Consistent marginals for the spin-½ Heisenberg comb with two-spin teeth

Each cell n ∈ ℤ has spins aₙ, bₙ and cₙ of length ½ (ħ = 1), and

H = Σₙ [aₙ·aₙ₊₁ + 0.5 aₙ·bₙ + 2 bₙ·cₙ].

Bound the ground-state energy per cell, e, by requiring a cluster's density matrix to look translation invariant.

Gaps and percentages come from the printed, rounded numbers.

On the consecutive sites a₁, b₁, c₁, a₂, b₂, c₂, a₃, b₃ (written a₁…b₃), sharing each term equally among its copies gives

K = (1/2) (a₁·a₂ + a₂·a₃) + (1/6) (a₁·b₁ + a₂·b₂ + a₃·b₃) + b₁·c₁ + b₂·c₂,

whose translates add up to H. The lowest sectors of K begin at −2.09964 for total spin 0 (14 multiplets), −1.984 for 1 (28) and −1.230 for 2 (20). So e ≥ −2.0997 (bounds are verified and rounded outwards). Averaged over translations, the true state has the same reduced density matrix (marginal) on a₁…b₂ and a₂…b₃, and minimizing ⟨K⟩ under that condition raises the bound to −2.0171. To see what matters, each row below requires one more operator to have the same mean on all its copies in the cluster. Each was picked for its gain and simplicity, from up to 13 tried at that step.

operator | copies' means in the previous optimal density matrix | e ≥ | part of the full gain so far
aₙ·bₙ | −0.05, −0.04, −0.60 | −2.0178 | 99%

The multipliers of these conditions add terms that cancel between translates. Rounded, they give the certificate

K′ = 0.5 a₁·a₂ + 0.5 a₂·a₃ + 0.25 a₁·b₁ + 0.25 a₂·b₂ + b₁·c₁ + b₂·c₂.

The cluster also holds b₃, which this operator leaves free but the sectors count. The lowest sectors of K′ begin at −2.018103 for total spin 0, −2.018103 for 1 and −1.300 for 2. So e ≥ −2.0182. The last row's −2.0178 uses the multipliers before rounding, and the full −2.0171 uses all the conditions, in separate certificates.

Matrix-product states of bond dimension χ give e ≤ −1.770 (χ = 2), −1.944 (χ = 4), −1.957 (χ = 8) and −1.959 (χ = 16 to 32). The best product state found has −0.875, so the correlation energy is about 1.084. The table's three lower bounds impose no condition, equal means for the terms of H, and equal marginals. The gap from the third to −1.959 is given relative to the correlation energy.

best cluster tried of each length | states | no condition | terms of H | marginals | gap | time
a₁…a₂ | 16 | −2.267 | −2.267 | −2.267 | 28% | 0.4 s
a₁…b₂ | 32 | −2.268 | −2.263 | −2.263 | 28% | 0.04 s
a₁…c₂ | 64 | −2.263 | −2.263 | −2.263 | 28% | 0.06 s
a₁…a₃ | 128 | −2.0182 | −2.0178 | −2.0175 | 5.4% | 0.09 s
a₁…b₃ | 256 | −2.0997 | −2.0178 | −2.0171 | 5.4% | 0.1 s
a₁…c₃ | 512 | −2.0172 | −2.017 | −2.016 | 5.3% | 0.2 s
c₁…c₄ | 1024 | −2.0172 | −2.017 | −2.016 | 5.3% | 0.4 s
a₁…b₄ | 2048 | −2.062 | −2.017 | −2.016 | 5.3% | 2 s
a₁…c₄ | 4096 | −2.054 | −2.017 | −2.016 | 5.3% | 8 s

Hence −2.016 ≤ e ≤ −1.959. The lower bound comes from the marginals on a₁…b₄, by a separate certificate that is not printed. On a₁…c₄, operators outside H close 2% of the gap left at −2.017.

uncertified mean | optimum on 8 spins | on 12 | trial state
aₙ·aₙ₊₁ | −0.494 | −0.494 | −0.438
aₙ·bₙ | −0.071 | −0.064 | −0.070
bₙ·cₙ | −0.744 | −0.745 | −0.744

The optimum has entropy 1.96 bits on a₁…b₃ but 2.19 on a₁…b₂, a drop that no translation-invariant state can have. On a₁…c₄ the drop is 1.0 bits.

With coefficient g on O = bₙ·cₙ, equal marginals within c₁…c₄ and freshly optimized trial states with χ ≤ 16 give:

g | e ≥ | e ≤ | product state | gap | ⟨O⟩ at the optimum | in the trial state
0.5 | −0.908 | −0.858 | −0.500 | 14% | −0.724 | −0.704
1 | −1.274 | −1.219 | −0.625 | 9.3% | −0.738 | −0.733
2 | −2.016 | −1.959 | −0.875 | 5.3% | −0.745 | −0.744
3 | −2.762 | −2.705 | −1.125 | 3.6% | −0.747 | −0.747
4 | −3.510 | −3.452 | −1.375 | 2.8% | −0.748 | −0.748